Electrons at fillings 1/5, 3/8 and 5/7 of the lowest Landau level, with Yukawa repulsion

Spin-polarized electrons on the infinite plane are confined to the lowest Landau level, with ν particles per flux quantum. Lengths are in magnetic lengths ℓ, and energies in e²/ℓ. The pair potential is v(r) = exp(−1.5r)/r, with transform v̂(k) = 2π/√(k² + 2.25). We bound ε, the least interaction energy per particle less the uniform mean field, in this projected model.

Bounds are rounded outwards: lower ones and their terms down, and upper ones (the trial states' energies) up. Gaps and percentages come from the printed numbers.

The guiding centres Rⱼ have a structure factor s = ⟨|Σⱼ exp(ik·Rⱼ)|²⟩/N ≥ 0, averaged over angles and without the mean density's peak. Write x = k² and [f] = ∫s f exp(−x/2) dx. A particle has on average aₘ = 2ν − 2(−1)ᵐ + [Lₘ] ≥ 0 partners of relative angular momentum m, with Laguerre's Lₘ(x). The statistics make aₘ = 0 for even m. Pairs of holes can't be negative in number either, so aₘ ≥ 8 − 4/ν for odd m. With U = v̂/(4π), ε = ε₀ + [U]/2, where ε₀ = −½∫U exp(−x/2) dx = −0.2579079, rounded down. Since s ≥ 0, any W ≤ U has [W] ≤ [U]. A certificate is a W whose moment the constraints bound from below. Interval arithmetic proves each inequality for all x > 0.

Those are the pair constraints. For three-fermion operators O, ⟨O†O + OO†⟩ ≥ 0 gives matrix conditions on the same unknowns. T2 is for a pair with odd m and a hole with angular momentum j about it, up to some m + j. Its diagonal is aₘ/4 + [ψ] ≥ 1, where ψ = 2(i!/(i + l)!) xˡ Lᵢ⁽ˡ⁾(x)² exp(−x/2), i = min(m, j) and l = |m − j|. T1 is for three particles, up to some total angular momentum, and starts with 3a₁ + a₃ ≥ 16 − 16/(3ν).

ν = 1/5.
W = 0.28L₀ + 0.031L₁ + 0.006L₂ + 0.002L₃ = 0.319 − 0.049x + 0.012x²/2 − 0.002x³/6 ≤ U

x | 0.5 | 1 | 1.8 | 4 | 7.6 | 10 | 15
U | 0.3015 | 0.2774 | 0.2485 | 0.2000 | 0.1593 | 0.1429 | 0.1204
W | 0.2960 | 0.2757 | 0.2483 | 0.1977 | 0.1468 | 0.0957 | −0.1910

So [W] = 0.506 − 0.638ν + 0.031a₁ + 0.002a₃, and ε ≥ −0.257908 + 0.189200 = −0.068708.

ν = 3/8.
W = 0.275L₀ + 0.028L₁ + 0.005L₂ + 0.001L₃ = 0.309 − 0.041x + 0.008x²/2 − 0.001x³/6 ≤ U

x | 0.5 | 1 | 2 | 2.7 | 4 | 8 | 15
U | 0.3015 | 0.2774 | 0.2425 | 0.2247 | 0.2000 | 0.1562 | 0.1204
W | 0.2895 | 0.2718 | 0.2417 | 0.2242 | 0.1983 | 0.1517 | 0.0315

So [W] ≥ 0.27202 + 0.025a₁ + 0.001(3a₁ + a₃ − 16/9), and ε ≥ −0.25791 + 0.13601 = −0.12190.

ν = 5/7.
W = 0.2773L₀ + 0.029L₁ + 0.0055L₂ + 0.0011L₃ = 0.3129 − 0.0433x + 0.0088x²/2 − 0.0011x³/6 ≤ U

x | 0.5 | 1 | 2.2 | 4 | 8.5 | 15
U | 0.3015 | 0.2774 | 0.2370 | 0.2000 | 0.1525 | 0.1204
W | 0.2923 | 0.2738 | 0.2370 | 0.1984 | 0.1502 | 0.0347

So [W] = 0.13064 + 0.029(a₁ − 12/5) + 0.0011(a₃ − 12/5), and ε ≥ −0.257908 + 0.065320 = −0.192588.

Upper bounds come from Hartree–Fock states. Uniform occupation gives νε₀, and each density wave adds its direct energy less its exchange. Laughlin's 1/p state has aₘ = 0 for m < p, so its energy is at most the largest that the constraints then allow. Each crystal starts as named and is iterated towards self-consistency, which changes its pattern where marked. One crystal that converged poorly is left out.

State | ν = 1/5 | ν = 3/8 | ν = 5/7
uniform occupation | −0.05158 | −0.0967 | −0.18421
stripes | −0.06285 (period 4.2) | −0.1102 (period 3.8) | −0.18950 (period 3.9)
triangular Wigner crystal | −0.06581 | −0.1136 | −0.19109 (of holes)
Laughlin fluid | −0.06541 (1/5) | – | –
triangular crystal of 2-particle bubbles | – | −0.1049 | −0.18986 (of holes, relaxed to a honeycomb)
domains of Laughlin's 1/3 and 2/3 | – | −0.1116 | –

Optimized lower bounds follow, first from the pair constraints up to a given m, and last with one group of them left out.

Constraints | ν = 1/5 | ν = 3/8 | ν = 5/7 | Time
s ≥ 0 alone | −0.25791 | −0.2580 | −0.25791 | –
m ≤ 1 | −0.07438 | −0.1241 | −0.19434 | 0.03 s
m ≤ 3 | −0.06735 | −0.1220 | −0.19252 | 0.03 s
m ≤ 5 | −0.06657 | −0.1217 | −0.19245 | 0.04 s
m ≤ 7 | −0.06649 | −0.1217 | −0.19243 | 0.05 s
m ≤ 11 | −0.06649 | −0.1215 | −0.19242 | 0.08 s
m ≤ 15 | −0.06648 | −0.1215 | −0.19241 | 0.09 s
m ≤ 19 | −0.06647 | −0.1215 | −0.19241 | 0.09 s
pairs and T1 to 15 | −0.06647 | −0.1212 | −0.19241 | 0.1 s
pairs and T2 to 4 | −0.06647 | −0.1215 | −0.19241 | 0.1 s
pairs and T2 to 10 | −0.06646 | −0.1206 | −0.19219 | 0.3 s
pairs and T1 to 15 and T2 to 16 | −0.06642 | −0.1205 | −0.19215 | 0.9 s
m ≤ 19 without the statistics' zeros | −0.06648 | −0.1219 | −0.19244 | –
m ≤ 19 without aₘ ≥ 0 | −0.09495 | −0.1306 | −0.19241 | –
m ≤ 19 without hole pairs | – | – | −0.19971 | –

With gaps relative to the best trial state's gain over uniform occupation:
At ν = 1/5, −0.06642 ≤ ε ≤ −0.06581 (4.3%); T1 and T2 close 7.6% of the gap that pairs leave.
At ν = 3/8, −0.1205 ≤ ε ≤ −0.1136 (41%); T1 and T2 close 13% of the gap that pairs leave.
At ν = 5/7, −0.19215 ≤ ε ≤ −0.19109 (15%); T1 and T2 close 20% of the gap that pairs leave.

The first amplitudes at the relaxations' optima are uncertified, and 0 means under 0.0005.

m | 1 | 3 | 5 | 7
pseudopotential Vₘ | 0.0337 | 0.00313 | 0.000598 | 0.000157
ν = 1/5: aₘ with pair constraints | 0 | 0 | 0 | 0.83
with T1 and T2 | 0 | 0 | 0.01 | 2.30
in the best trial state | 0.01 | 0.17 | 0.71 | 1.38
ν = 3/8: aₘ with pair constraints | 0 | 1.37 | 4.63 | 0.57
with T1 and T2 | 0 | 2.38 | 2.21 | 1.19
in the best trial state | 0.46 | 1.80 | 2.13 | 1.34
ν = 5/7: aₘ with pair constraints | 2.40 | 2.40 | 3.49 | 3.83
with T1 and T2 | 2.40 | 2.59 | 3.52 | 3.00
in the best trial state | 2.45 | 2.76 | 3.12 | 3.10